Anticommutation bounds for Ising bonds with mixed axes in a field on an elongated triangular bipyramid

With Pauli matrices X, Y, Z on 8 sites, H is the sum of
−3XᵢXⱼ on i–j = 1–4, 2–5, 3–6
−ZᵢZⱼ on i–j = 1–2, 1–3, 1–7, 2–3, 2–7, 3–7, 4–5, 4–6, 4–8, 5–6, 5–8, 6–8
−Zᵢ on every site
Bound its lowest eigenvalue E₀.

Bounds, including those on the stars' eigenvalues, are rounded outwards (lower ones down, upper ones up). Percentages come from the printed bounds.

The 23 terms alone give E₀ ≥ −3×3 − 20×1 = −29. If strings P anticommute in pairs, (Σ cP)² = Σ c². Split H into such groups, and add up their minima:
  −3X₁X₄ − Z₁Z₇ ≥ −√10
  −3X₂X₅ − Z₂Z₇ ≥ −√10
  −3X₃X₆ − Z₃Z₇ ≥ −√10
  the 17 terms left, one by one, ≥ −17
So E₀ ≥ −3×√10 − 17×1 ≥ −26.487.

Halving some terms between two groups does better:
  −1.5X₁X₄ − Z₁Z₇ ≥ −√3.25
  −1.5X₁X₄ − Z₁ ≥ −√3.25
  −1.5X₂X₅ − Z₂Z₃ ≥ −√3.25
  −1.5X₂X₅ − Z₄Z₅ ≥ −√3.25
  −1.5X₃X₆ − Z₁Z₃ ≥ −√3.25
  −1.5X₃X₆ − Z₅Z₆ ≥ −√3.25
  the 14 terms left, one by one, ≥ −14
So E₀ ≥ −6×√3.25 − 14×1 ≥ −24.817.

Or split H into stars, each with the field on a site and half of each of its bonds. Their lowest eigenvalues are at least −2.916 for {1…6} and −2.5 for {7,8}, so E₀ ≥ −22.496.

From above, take a stabilizer state with Z₁ = Z₂ = Z₃ = Z₄ = Z₅ = Z₆ = Z₇ = Z₈ = +1. Then Z₁Z₂ = Z₁·Z₂ = +1, Z₁Z₃ = Z₁·Z₃ = +1, Z₁Z₇ = Z₁·Z₇ = +1, Z₂Z₃ = Z₂·Z₃ = +1, Z₂Z₇ = Z₂·Z₇ = +1, Z₃Z₇ = Z₃·Z₇ = +1, Z₄Z₅ = Z₄·Z₅ = +1, Z₄Z₆ = Z₄·Z₆ = +1, Z₄Z₈ = Z₄·Z₈ = +1, Z₅Z₆ = Z₅·Z₆ = +1, Z₅Z₈ = Z₅·Z₈ = +1 and Z₆Z₈ = Z₆·Z₈ = +1. The other 3 terms average 0, as each anticommutes with one of these (X₁X₄ with Z₁, X₂X₅ with Z₂, X₃X₆ with Z₃). So E₀ ≤ −20×1 = −20.

Diagonalization certifies −21.66629 ≤ E₀ ≤ −21.66628. Relative to that upper bound, the groups are 15% off, the stars 3.8% and the stabilizer state 7.7%. A moment bound minimizes ⟨H⟩ requiring only ⟨O†O⟩ ≥ 0, for O in the span of 1 and:
  the 24 single Paulis (10 moments after symmetry): E₀ ≥ −24.197, 12% off
  the 23 terms, knowing only which anticommute (Lovász): E₀ ≥ −22.125, 2.1% off
  the terms, with their true products (29 moments): E₀ ≥ −21.716, 0.23% off
  + all strings on a site or bond (48 moments): E₀ ≥ −21.66629, <0.001% off
  + products of touching terms (56 moments): E₀ ≥ −21.66629, <0.001% off
  + products of any two terms (124 moments, 1 s): E₀ ≥ −21.66629, <0.001% off

Uncertified means of each type of term:
term | Lovász | last relaxation | a ground state
XX | 0.447 | 0.365 | 0.365
ZZ | 0.894 | 0.899 | 0.899
Z | 0.921 | 0.948 | 0.948